Density-matrix conditions for a seven-site cluster with 11 bonds in the Hubbard model

The seven sites have one orbital each, and the 11 bonds are 1–2–3–4–5, 6–7, 1–4, 1–5, 2–4, 2–5, 3–6 and 3–7. The Hamiltonian is H = −t Σ hᵢⱼ + U Σ nᵢ↑nᵢ↓, where hᵢⱼ = Σσ (c†ᵢσ cⱼσ + h.c.) hops along a bond. Here t = −1 and U = 8, so energies are in units of |t|.

We bound E₀, the lowest energy of this finite lattice model with six electrons and any spin, by minimizing ⟨H⟩ under conditions that every two-electron density matrix obeys. The dual solutions are verified in interval arithmetic.

Bounds are rounded outwards (lower ones down, upper ones up). Gaps, gains and their percentages come from the printed numbers.

The one-electron levels are −1.943, −1 (three times), −0.326, 1.847 and 3.422, so six free electrons leave an open shell, with four in the three orbitals at −1. The best determinant found, with Sᶻ = 2, gives E₀ ≤ −3.925 and a Lanczos vector of spin 1 over 1225 determinants gives E₀ ≤ −4.359, a correlation energy of 0.434.

Averaged over spin rotations and the eight permutations of the sites that preserve H, the one- and two-electron density matrices have 191 distinct entries, which fix ⟨H⟩ and are tied by ⟨Σnᵢ⟩ = 6 and ⟨c†c(Σnᵢ − 6)⟩ = 0. Condition D asks for ⟨A†A⟩ ≥ 0 for every combination A of products cc, which gives blocks of 28 singlet and 21 triplet pairs. Alone, it lets all 15 electron pairs take the ground state of two electrons with the one-body terms divided by 5. That energy is at least −0.6292 for a singlet and −0.5886 for a triplet, so E₀ ≥ 15×(−0.6292) = −9.4380. This puts 4.80 electrons in one orbital.

Q does the same for c†c†, and G for c†c less a constant, with 49 charge and 49 spin operators. T1 and T2 ask for ⟨A†A + AA†⟩ ≥ 0 with A made of ccc or of c†cc, in which three-electron terms cancel; T2 has 343 spin-½ and 147 spin-3/2 operators. Symmetry splits the blocks further.

conditions | largest block | seconds | E₀ ≥ | gap/correlation energy
DQ | 13 | 0.07 | −6.011 | 381%
DG | 19 | 0.1 | −5.341 | 226%
DQG | 19 | 0.1 | −5.210 | 196%
DQG + T1 | 32 | 0.2 | −4.888 | 122%
DQG + T2 terms within a bond | 31 | 0.1 | −5.070 | 164%
DQG + T2 terms on any two sites | 49 | 0.2 | −4.965 | 140%
DQG + T1 + T2 | 100 | 0.7 | −4.646 | 66%

The optima found violate the missing conditions by these lowest eigenvalues, for A with a unit vector of coefficients over distinct products of spin orbitals.

optimum | Q (singlet, triplet) | G (charge, spin) | T1 (spin ½, 3/2) | T2 (spin ½, 3/2)
D | −1.7, −1.7 | −3.1, −9.6 | −1.9, −1.9 | −9.6, −9.6
DQ | imposed | −0.30, −0.41 | −0.16, −0.13 | −0.52, −0.47
DG | −0.091, ≥ 0 | imposed | −0.13, −0.0065 | −0.15, −0.069
DQG | imposed | imposed | −0.089, −0.025 | −0.14, −0.075
DQG + T1 | imposed | imposed | imposed | −0.039, −0.060

A most violated T2 operator at the DQG optimum has 1%, 73% and 26% of its weight on one, two and three sites. Of the 0.564 that T1 and T2 gain together, T1 alone brings 57% and T2 within bonds 25%. Taking one block out of DQG lowers its unrounded bound by 1.304 for D's singlets, 0.252 for G's spin block, 0.131 for Q's singlets, 0.037 for G's charge block and 0.019 for D's triplets, and by under 0.001 for Q's triplets. Some of the uncertified optimal moments compare with the symmetry-averaged trial state's as follows.

moment | DQ | DQG | all five | trial state
⟨n₁⟩ | 0.860 | 0.860 | 0.855 | 0.772
⟨n₂⟩ | 0.850 | 0.854 | 0.841 | 0.799
⟨n₃⟩ | 0.821 | 0.828 | 0.831 | 0.861
⟨n₆⟩ | 0.880 | 0.872 | 0.888 | 0.999
⟨n₁↑n₁↓⟩ | 0.006 | 0.008 | 0.011 | 0.003
⟨n₂↑n₂↓⟩ | 0.006 | 0.012 | 0.019 | 0.019
⟨n₃↑n₃↓⟩ | 0.010 | 0.021 | 0.035 | 0.020
⟨n₆↑n₆↓⟩ | 0.008 | 0.010 | 0.015 | 0.033
⟨h₁₂⟩ | −0.414 | −0.478 | −0.478 | −0.508
⟨h₁₅⟩ | −0.800 | −0.519 | −0.447 | −0.457
⟨h₂₃⟩ | −0.814 | −0.623 | −0.636 | −0.583
⟨h₂₄⟩ | −0.360 | −0.360 | −0.339 | −0.402
⟨h₃₆⟩ | −0.497 | −0.595 | −0.578 | −0.257
⟨S₁·S₂⟩ | −0.124 | −0.071 | −0.067 | 0.070
⟨S₁·S₅⟩ | −0.410 | −0.056 | 0.009 | 0.133
⟨S₂·S₃⟩ | −0.402 | −0.164 | −0.157 | −0.212
⟨S₂·S₄⟩ | 0.070 | 0.098 | 0.131 | 0.133
natural occupation 2 | 1.371 | 1.192 | 1.153 | 1.414
natural occupation 3 | 1.260 | 1.119 | 1.079 | 1.000
natural occupation 4 | 1.030 | 1.034 | 1.011 | 1.000
natural occupation 5 | 0.315 | 0.692 | 0.773 | 0.655

As U varies, the first three rungs give these lower bounds.

U | best determinant | trial spin | E₀ ≤ | DQ | DG | DQG | last gap/correlation energy
−4 | −15.605 | 0 | −16.360 | −61.505 | −16.554 | −16.536 | 23%
1 | −6.825 | 1 | −6.920 | −7.155 | −7.081 | −6.981 | 64%
2 | −5.899 | 1 | −6.182 | −6.766 | −6.516 | −6.394 | 75%
4 | −4.802 | 1 | −5.226 | −6.353 | −5.862 | −5.752 | 124%
8 | −3.925 | 1 | −4.359 | −6.011 | −5.341 | −5.210 | 196%
16 | −3.598 | 2 | −3.830 | −5.785 | −5.038 | −4.842 | 436%